Moment hierarchy for the spin-1/2 Heisenberg model on the stacked square-hexagon-dodecagon lattice, J = (1, 1, 1, 1)

Spins 1/2 sit on the infinite stacked square-hexagon-dodecagon lattice (identical layers directly above each other). Its 3D cell has twelve sites (A1 to A12), and A10(−1,1,0) is A10 shifted by (−1,1,0) cells. Each cell's 30 bonds form four symmetry classes:
class 1, J₁ = 1: A1–A4, A2–A3, A5–A6, A7–A9, A8–A11, A10–A12 (in a layer, making dimers)
class 2, J₂ = 1: A1–A2, A3–A4, A5–A11, A6–A8, A7–A10, A9–A12 (in a layer, making dimers)
class 3, J₃ = 1: A1–A5, A2–A10(−1,1,0), A3–A8(0,1,0), A4–A9, A6–A7, A11–A12(−1,0,0) (in a layer, making dimers)
class 4, J₄ = 1: A1–A1(0,0,1), A2–A2(0,0,1), A3–A3(0,0,1), A4–A4(0,0,1), A5–A5(0,0,1), A6–A6(0,0,1), A7–A7(0,0,1), A8–A8(0,0,1), A9–A9(0,0,1), A10–A10(0,0,1), A11–A11(0,0,1), A12–A12(0,0,1) (between layers, making chains)
H = Σ J Sᵢ·Sⱼ counts each bond once, with ħ = 1. Bound the ground-state energy per site, e.

Bounds and proved ranges are rounded outwards (lower ends down, upper ends up), and a tiny safety margin can shift even round values. Gaps and percentages come from the printed numbers.

Let c₁, c₂, c₃, c₄ be the means of ⟨S·S⟩ over each class. Then e = 0.5 c₁ + 0.5 c₂ + 0.5 c₃ + c₄. Squares give a first bound. Their four-spin terms cancel by S×S = iS, and an unbonded pair is given its extreme S·S.
Let S be A1's spin, and L₁ the spin of A4, L₂ the spin of A2, L₃ the spin of A5 and L₄ the sum over A1(0,0,1), A1(0,0,−1). For U = −3.5 S − 0.5 L₁ − 0.5 L₂ − 0.5 L₃ − 0.5 L₄ + iS×(L₁ + L₂ + L₃ + L₄) and V = 1.8 + S·(L₁ + L₂ + L₃ + L₄),
  0 ≤ U†·U + V² = 12.4275 + 12.1 S·L₁ + 12.1 S·L₂ + 12.1 S·L₃ + 12.1 S·L₄ + L₁² + 2L₁·L₂ + 2L₁·L₃ + 2L₁·L₄ + L₂² + 2L₂·L₃ + 2L₂·L₄ + L₃² + 2L₃·L₄ + L₄².
On average S·L₁ = c₁, S·L₂ = c₂, S·L₃ = c₃, S·L₄ = 2c₄, L₁² = 0.75, L₁·L₂ ≤ 0.25, L₁·L₃ ≤ 0.25, L₁·L₄ ≤ 0.5, L₂² = 0.75, L₂·L₃ ≤ 0.25, L₂·L₄ ≤ 0.5, L₃² = 0.75, L₃·L₄ ≤ 0.5 and L₄² ≤ 2, so 12.1 c₁ + 12.1 c₂ + 12.1 c₃ + 24.2 c₄ ≥ −21.1775.
Multiplying by 0.04132 gives e ≥ −0.87506 + R, with the remainder R = 0.00003 c₁ + 0.00003 c₂ + 0.00003 c₃ + 0.00006 c₄ (rounded away from zero). Since c₁ ≥ −3/4, c₂ ≥ −3/4, c₃ ≥ −3/4 and c₄ ≥ −3/4, R ≥ −0.00012. So e ≥ −0.8752.

Any state bounds e from above. These repeat a unit along the given cell vectors, perhaps with commuting or disjoint gates on top, so that interval arithmetic can evaluate them on the infinite lattice.
optimized unit | repeated by | e ≤
24 unentangled spins | (1,0,0) (0,1,0) (0,0,2) | −0.625 + 10⁻⁶
24 spins with 60 commuting gates exp(−iθSᶻSᶻ), one a bond, in local axes | (1,0,0) (0,1,0) (0,0,2) | −0.7617
one 14-site and one 10-site cluster | (1,0,0) (0,1,0) (0,0,2) | −0.7187
one 14-site and one 10-site cluster joined by four 4-site and four 2-site gates | (1,0,0) (0,1,0) (0,0,2) | −0.7598

The matrix ⟨P†Q⟩ over any list of operators is positive semidefinite in every state. A ground state averaged over symmetries keeps its energy, so entries can be equated under translations and 24 point operations, and many vanish or coincide by spin symmetries and time reversal. Optimizing over the remaining entries, or moments, is a semidefinite program, whose dual certificate is verified in interval arithmetic. The list is centred on A1, with 1 included, and reach is the sum of an operator's sites' distances from the centre, in bonds. For example, with A1, A4, A2 as sites 0 to 2, the matrix's real part, summed over components, includes
P \ Q | S₀ | S₁ | S₂ | iS₀×S₁ | iS₀×S₂
S₀ | 3/4 | c₁ | c₂ | −c₁ | −c₂
S₁ | c₁ | 3/4 | ⟨S₁·S₂⟩ | c₁ | 0
S₂ | c₂ | ⟨S₁·S₂⟩ | 3/4 | 0 | c₂
iS₀×S₁ | −c₁ | c₁ | 0 | 3/8 − (1/2)c₁ | (1/2)⟨S₁·S₂⟩
iS₀×S₂ | −c₂ | 0 | c₂ | (1/2)⟨S₁·S₂⟩ | 3/8 − (1/2)c₂

rung | operators added (how many) | moments | e ≥ | relative gap to −0.7617 | uncertified c₁, c₂, c₃, c₄ | seconds
1 | Sᵢ to reach 1 (6) | 11 | −1.8751 | 146% | −0.75, −0.75, −0.75, −0.75 | <0.1
2 | Sᵢ to reach 3 (44) | 99 | −1.8751 | 146% | −0.75, −0.75, −0.75, −0.75 | <0.1
3 | Sᵢ·Sⱼ on bonds to reach 3 (25) | 182 | −1.2148 | 59% | −0.49, −0.49, −0.49, −0.49 | <0.1
4 | Sᵢ×Sⱼ on bonds to reach 3 (25) | 336 | −0.8341 | 9.5% | −0.33, −0.33, −0.33, −0.33 | 0.2
5 | rank-2 SᵢSⱼ on bonds to reach 3 (25) | 336 | −0.8341 | 9.5% | −0.33, −0.33, −0.33, −0.33 | 0.2
6 | products of spins two steps apart to reach 2 (69) | 844 | −0.8180 | 7.4% | −0.33, −0.33, −0.32, −0.33 | 0.7
7 | three-spin products to reach 2 (40) | 993 | −0.8169 | 7.2% | −0.33, −0.33, −0.32, −0.33 | 1
8 | Sᵢ to reach 4 (85); Sᵢ×Sⱼ on bonds to reach 5 (70); three-spin products to reach 4 (148) | 4257 | −0.8071 | 6.0% | −0.33, −0.32, −0.32, −0.32 | 37
Rank 2 is the symmetric traceless part of the tensor product, and pairs two steps apart get all three products. Three-spin products live on connected triples, as Sᵢ(Sⱼ·Sₖ) and Sᵢ·(Sⱼ×Sₖ). The levels of a three-arm star require c₂ + 2c₄ ≥ −1.25, but rungs 1, 2 and 3 have −2.25, −2.25 and −1.47. Rung 4 has −0.99.

Starting from rung 7's −0.8169, each group of operators is either dropped or extended by one shell, and the extensions' gains were used to choose rung 8:
operators | e ≥ if dropped | next reach (how many) | moments | e ≥ if extended
Sᵢ | −0.8399 | 4 (85) | 1752 | −0.8139
Sᵢ·Sⱼ on bonds | −0.8177 | 5 (70) | 1456 | −0.8169
Sᵢ×Sⱼ on bonds | −0.8302 | 5 (70) | 1910 | −0.8136
rank-2 SᵢSⱼ on bonds | −0.8169 | 5 (70) | 2373 | −0.8169
products of spins two steps apart | −0.8308 | not run | – | –
three-spin products | −0.8180 | 3 (120) | 1437 | −0.8158
Dropping Sᵢ costs most, 0.023 or 42% of that rung's gap. Of the extensions that were run, that of Sᵢ×Sⱼ on bonds gains most, 0.0033 or 6.0% of that rung's gap. Adding Sᵢ·Sⱼ on bonds gained 0.6603 at first, but only 0.0008 of that is lost by dropping them now.

Rung 8 raises the −0.8752 worked out above to −0.8071, with a separate certificate that isn't printed. So −0.8071 ≤ e ≤ −0.7617, which is 0.1367 to 0.1821 below the unentangled state's −0.625. Quantum Monte Carlo on 3072 sites at temperature 1/40 gives an uncertified −0.7831 ± 0.0001, 53% of the way from the lower bound to the upper. Minimizing and maximizing a mean under rung 7 and e ≤ −0.7617 bounds it too.
symmetry-averaged mean | rung 8, uncertified | best trial state | proved range
c₁ | −0.325 | −0.305 | −0.511 to −0.119
c₂ | −0.325 | −0.305 | −0.511 to −0.119
c₃ | −0.317 | −0.305 | not run
c₄ | −0.324 | −0.305 | −0.420 to −0.194
S·S on A1–A4(0,0,1) (2 steps) | 0.213 | not run | ≥ 0.068
S·S on A1–A5(0,0,1) (2 steps) | 0.209 | not run | ≥ 0.063
S·S on A1–A3(0,0,1) (3 steps) | −0.207 | not run | −0.339 to 0.002
S·S on A1–A4(0,0,2) (3 steps) | −0.197 | not run | not run
S·S on A1–A7(0,0,1) (4 steps) | 0.191 | not run | not run

At other values of the spin S, rung 7 and a state with commuting gates, its repeating unit and angles chosen afresh for each row, give these bounds, beside the rung's uncertified means, all divided by S²:
S | e/S² ≥ | e/S² ≤ | relative gap | c₁ | c₂ | c₃ | c₄ | S·S on A1–A4(0,0,1)
1 | −2.8656 | −2.7620 | 3.8% | −1.15 | −1.15 | −1.14 | −1.15 | 0.93
3/2 | −2.7395 | −2.6720 | 2.5% | −1.10 | −1.10 | −1.09 | −1.10 | 0.96
2 | −2.6781 | −2.6280 | 1.9% | −1.07 | −1.07 | −1.07 | −1.07 | 0.97
5/2 | −2.6418 | −2.6019 | 1.5% | −1.06 | −1.06 | −1.05 | −1.06 | 0.97
3 | −2.6177 | −2.5847 | 1.3% | −1.05 | −1.05 | −1.05 | −1.05 | 0.98